Effective mass along ∇x from the ground state's density, in a hexagonal lattice with space group P6̄m2

In the infinite continuum, H = −∇² + (∇²√ρ)/√ρ has ground state √ρ, where

ρ = 1 − 0.1 C₁ − 0.2 C₂ + 0.2 C₃
C₁ = cos x + cos y + cos(x − y)
C₂ = sin x − sin y − sin(x − y)
C₃ = [sin x − sin y − sin(x − y)] cos z

The coordinates are the phases of the reciprocal basis vectors, in which ∇² = ∂x² + ∂x∂y + ∂y² + 1.5∂z². For small k along ∇x the lowest band is φ|k|². Bound φ = m/m*, which is also a mean-field condensate's superfluid fraction at this density.

Bounds are rounded outwards (lower ones down, upper ones up). Percentages come from the printed numbers.

For periodic u, the state √ρ exp(iκ(x + u)) has energy κ²J, where J = ⟨ρ|∇(x + u)|²⟩ is a mean over the cell. The best u is exact to order κ², so φ = min J. Subdividing the cell proves 0.11 ≤ ρ ≤ 2.19, so φ ≥ 0.11. By Cauchy–Schwarz, any conserved current also gives a lower bound. A uniform one gives φ ≥ 1/⟨1/ρ⟩ ≥ 0.88. At fixed x, ρ averages to 1 − 0.1 cos x − 0.2 sin x, so the best u(x) gives the harmonic mean of that, φ ≤ 0.975.

Any u has a residual r = ∇·ρ∇(x + u), and correcting it would lower J by exactly ⟨r (−∇·ρ∇)⁻¹ r⟩. Replacing ρ there by its extremes puts the minimum between J − R/0.11 and J − R/2.19, where R = ⟨r (−∇²)⁻¹ r⟩. These 24 waves are needed, with −∇²f = tf:

wave | t | mean square
f₁ = cos x | 1 | 1/2
f₂ = sin x | 1 | 1/2
f₃ = cos y + cos(x − y) | 1 | 1
f₄ = sin y + sin(x − y) | 1 | 1
f₅ = cos x cos z | 2.5 | 1/4
f₆ = cos y cos z + cos(x − y) cos z | 2.5 | 1/2
f₇ = cos z | 1.5 | 1/2
f₈ = sin x cos z | 2.5 | 1/4
f₉ = sin y cos z + sin(x − y) cos z | 2.5 | 1/2
f₁₀ = cos(2x − y) + cos(x + y) | 3 | 1
f₁₁ = sin(2x − y) + sin(x + y) | 3 | 1
f₁₂ = cos(x − 2y) | 3 | 1/2
f₁₃ = cos 2x | 4 | 1/2
f₁₄ = sin 2x | 4 | 1/2
f₁₅ = cos 2y + cos(2x − 2y) | 4 | 1
f₁₆ = sin 2y + sin(2x − 2y) | 4 | 1
f₁₇ = cos(2x − y) cos z + cos(x + y) cos z | 4.5 | 1/2
f₁₈ = sin(2x − y) cos z + sin(x + y) cos z | 4.5 | 1/2
f₁₉ = cos 2x cos z | 5.5 | 1/4
f₂₀ = sin 2x cos z | 5.5 | 1/4
f₂₁ = sin 2y cos z + sin(2x − 2y) cos z | 5.5 | 1/2
f₂₂ = sin y cos 2z + sin(x − y) cos 2z | 7 | 1/2
f₂₃ = sin(2x − y) cos 2z + sin(x + y) cos 2z | 9 | 1/2
f₂₄ = sin 2x cos 2z | 10 | 1/4

∇x·∇C₁ = −f₂ − 0.5 f₄, ∇x·∇C₂ = f₁ − 0.5 f₃ and ∇x·∇C₃ = f₅ − 0.5 f₆. So u = 0 has r = −0.2 f₁ + 0.1 f₂ + 0.1 f₃ + 0.05 f₄ + 0.2 f₅ − 0.1 f₆ and R = 0.2²×(1/2)/1 + 0.1²×(1/2)/1 + 0.1²×1/1 + 0.05²×1/1 + 0.2²×(1/4)/2.5 + 0.1²×(1/2)/2.5 ≈ 0.04350, giving 0.604 ≤ φ ≤ 0.981, which gains nothing from below. Next vary u in f₁, f₂, f₃ and f₅.

−∇·(C₁∇f₁) = (1/4) f₃ + (3/4) f₁₀ + f₁₃
−∇·(C₂∇f₁) = (1/4) f₄ − (3/4) f₁₁ + f₁₄
−∇·(C₃∇f₁) = (1/4) f₉ − (3/4) f₁₈ + f₂₀
−∇·(C₁∇f₂) = (1/4) f₄ + (3/4) f₁₁ + f₁₄
−∇·(C₂∇f₂) = −(1/4) f₃ + (3/4) f₁₀ − f₁₃
−∇·(C₃∇f₂) = −(1/4) f₆ + (3/4) f₁₇ − f₁₉
−∇·(C₁∇f₃) = (1/2) f₁ + (1/4) f₃ + (3/4) f₁₀ + (3/2) f₁₂ + f₁₅
−∇·(C₂∇f₃) = −(1/2) f₂ + (1/4) f₄ + (3/4) f₁₁ − f₁₆
−∇·(C₃∇f₃) = −(1/2) f₈ + (1/4) f₉ + (3/4) f₁₈ − f₂₁
−∇·(C₁∇f₅) = f₆ + (3/4) f₇ + (3/2) f₁₇ + (7/4) f₁₉
−∇·(C₂∇f₅) = f₉ − (3/2) f₁₈ + (7/4) f₂₀
−∇·(C₃∇f₅) = (1/8) f₄ − (3/8) f₁₁ + (1/2) f₁₄ + (7/8) f₂₂ − (9/8) f₂₃ + (5/4) f₂₄

With coefficients c₁, c₂, c₃ and c₅, J = 1 + 0.2 c₁ − 0.1 c₂ − 0.2 c₃ − 0.1 c₅ + 0.5 c₁² − 0.05 c₁c₃ + 0.5 c₂² + 0.1 c₂c₃ + 0.975 c₃² + 0.625 c₅². Near its minimum, u = −0.2 f₁ + 0.09 f₂ + 0.09 f₃ + 0.08 f₅ has J ≈ 0.9627 and
r = 0.0045 f₁ + 0.001 f₂ + 0.00275 f₃ + 0.04475 f₄ − 0.0875 f₆ + 0.006 f₇ + 0.009 f₈ + 0.0215 f₉ + 0.00525 f₁₀ + 0.05625 f₁₁ + 0.0135 f₁₂ − 0.038 f₁₃ − 0.039 f₁₄ + 0.009 f₁₅ − 0.018 f₁₆ − 0.0015 f₁₇ − 0.0675 f₁₈ + 0.032 f₁₉ + 0.068 f₂₀ + 0.018 f₂₁ − 0.014 f₂₂ + 0.018 f₂₃ − 0.02 f₂₄.
Then R ≈ 0.00607 (its largest parts being 33% from f₄, 25% from f₆ and 17% from f₁₁), so 0.907 ≤ φ ≤ 0.960. The best u has the symmetry of ∇x·∇ρ, and all such waves up to a cutoff give:

symmetrized waves in u | J ≤ | φ ≥ | φ ≤ | width/(1 − φ) | time
9 with t ≤ 2.5 | 0.959 | 0.933 | 0.958 | 57% | 1 ms
23 with t ≤ 5.5 | 0.9563 | 0.9533 | 0.9562 | 6.6% | 1 ms
55 with t ≤ 10.5 | 0.95595 | 0.95543 | 0.95592 | 1.1% | 1 ms
130 with t ≤ 20.5 | 0.955866 | 0.955819 | 0.955864 | 0.10% | 2 ms
290 with t ≤ 37.5 | 0.9558569 | 0.9558522 | 0.9558567 | 0.010% | 7 ms
641 with t ≤ 65.5 | 0.95585586 | 0.95585555 | 0.95585585 | 0.00068% | 24 ms

So 1.04618285 ≤ m*/m ≤ 1.04618319. Second order in ρ − 1 gives 1 − 0.04350, which is provably too high, by about 1.5% of 1 − φ. Along ∇z, φ lies in [0.9808, 0.9809], so that direction is lighter.

Changing the modulation gives:

ρ | second order | certified φ
1 − 0.05 C₁ − 0.1 C₂ + 0.1 C₃ | 0.9891 | [0.9892, 0.9893]
1 + 0.05 C₁ + 0.1 C₂ − 0.1 C₃ | 0.9891 | [0.9885, 0.9886]
1 − 0.1 C₁ + 0.2 C₃ | 0.9865 | [0.9865, 0.9866]
1 − 0.1 C₁ − 0.2 C₂ | 0.9625 | [0.9631, 0.9632]